H₂⁺ in a hard spheroid

Let r₁ and r₂ be the distances from z = −2 and z = 2 on the axis. An electron is kept to r₁ + r₂ < 8, with ψ = 0 on the boundary and H = −½∇² − 1/r₁ − 1/r₂, in atomic units. Enclose E, the lowest level with L_z = 0, in the 3D continuum.

Bounds are rounded outwards (lower ones down, upper ones up), as are the least and greatest ratios before they are added. Gaps come from the printed numbers.

Removing the wall and merging the charges gives E ≥ −2.

With ξ, η = (r₁ ± r₂)/4 and ψ = f(ξ)g(η), 2r₁r₂(H − ε)ψ/ψ = α(ξ) + β(η), where
  αf = (1 − ξ²)f″ − 2ξf′ − (8εξ² + 8ξ)f,
  βg = (η² − 1)g″ + 2ηg′ + 8εη²g.
For positive f and g that vanish at the wall, min α + min β ≥ 0 proves E ≥ ε, and max α + max β ≤ 0 proves E ≤ ε, since (H − ε)ψ/ψ then has one sign (Barta). Put ξ = 1 + t in f and η = 1 − 2t in g, with derivatives in t from now on. When a quotient's numerator and denominator are expanded in t^j(1 − t)^(n − j), it is a weighted mean of the ratios of their coefficients.

At ε = −0.9:
  αf = −(2t + t²)f″ − (2 + 2t)f′ − (0.8 − 6.4t − 7.2t²)f, and a finite α needs f″(1) = −(4/3)f′(1),
  f = (1 − t)(30 − 46t + 38t² − 16t³ + 3t⁴) = 30 − 76t + 84t² − 54t³ + 19t⁴ − 3t⁵,
  α = (128 − 139.2t − 8.8t² + 64.8t³ + 78.8t⁴ − 96t⁵ + 21.6t⁶)/(30 − 46t + 38t² − 16t³ + 3t⁴),
  with ratios 128/30 ≈ 4.267, 628.8/134 ≈ 4.693, 1215.2/258 ≈ 4.710, 1197.6/276 ≈ 4.339, 748.4/173 ≈ 4.326, 292.8/60 ≈ 4.880, 49.2/9 ≈ 5.467.
  βg = −(t − t²)g″ − (1 − 2t)g′ − (7.2 − 28.8t + 28.8t²)g,
  g = 1 − 3t + 5t² − 3t³ + 3t⁵ − 2t⁶ + t⁷,
  β = (−4.2 + 24.4t − 94.2t² + 216t³ − 305.4t⁴ + 226.8t⁵ − 32.2t⁶ − 95.2t⁷ + 86.4t⁸ − 28.8t⁹)/(1 − 3t + 5t² − 3t³ + 3t⁵ − 2t⁶ + t⁷),
  with ratios −4.2/1 ≈ −4.200, −13.4/6 ≈ −2.233, −50.2/17 ≈ −2.953, −113/32 ≈ −3.531, −150.4/45 ≈ −3.342, −178.4/49 ≈ −3.641, −142.4/41 ≈ −3.473, −91.2/25 ≈ −3.648, −26.4/10 ≈ −2.640, −6.4/2 ≈ −3.200.
Since 4.26 − 4.20 > 0, E ≥ −0.9.

At ε = −0.5:
  αf = −(2t + t²)f″ − (2 + 2t)f′ − (4 − 4t²)f,
  f = (1 − t)(7 − 6t + 2t²) = 7 − 13t + 8t² − 2t³,
  α = (−2 + 12t − 4t² − 24t³ + 8t⁴)/(7 − 6t + 2t²),
  with ratios −2/7 ≈ −0.286, 4/22 ≈ 0.182, 20/26 ≈ 0.769, −4/14 ≈ −0.286, −10/3 ≈ −3.333.
  βg = −(t − t²)g″ − (1 − 2t)g′ − (4 − 16t + 16t²)g,
  g = 1 − 2t + 3t² − 2t³ + t⁴,
  β = (−2 + 8t − 24t² + 48t³ − 64t⁴ + 48t⁵ − 16t⁶)/(1 − 2t + 3t² − 2t³ + t⁴),
  with ratios −2/1 ≈ −2.000, −4/4 ≈ −1.000, −14/8 ≈ −1.750, −8/10 ≈ −0.800, −14/8 ≈ −1.750, −4/4 ≈ −1.000, −2/1 ≈ −2.000.
Since 0.77 − 0.80 < 0, E ≤ −0.5.

Polynomials fitted to flatten α and β do better, and are checked exactly. Numerical solutions guide the fits and each ε. The ranges are taken at ε ≈ E, and gaps are relative to the free level's binding 1/2 for charge 1. Degrees 2 and 3 gave no enclosure.
degree | range of α | range of β | lower | upper | relative gap | seconds
4 | 0.52 | 0.11 | −0.81 | −0.68 | 0.26 | 0.2
6 | 0.0031 | 0.0037 | −0.72556 | −0.72457 | 0.0020 | 0.2
8 | 9.0e-5 | 7.5e-5 | −0.725048 | −0.725023 | 5.0e-5 | 0.2
11 | 1.7e-7 | 9.9e-7 | −0.72503569 | −0.72503551 | 3.6e-7 | 0.2
α and β approach the separation constants 2.493 and −2.493 (uncertified).

Scaling the wall and both foci together:
focus's z | lower | upper
1.4 | −0.71675 | −0.71674
1.8 | −0.73383 | −0.73382
2 | −0.72504 | −0.72503
2.8 | −0.67568 | −0.67567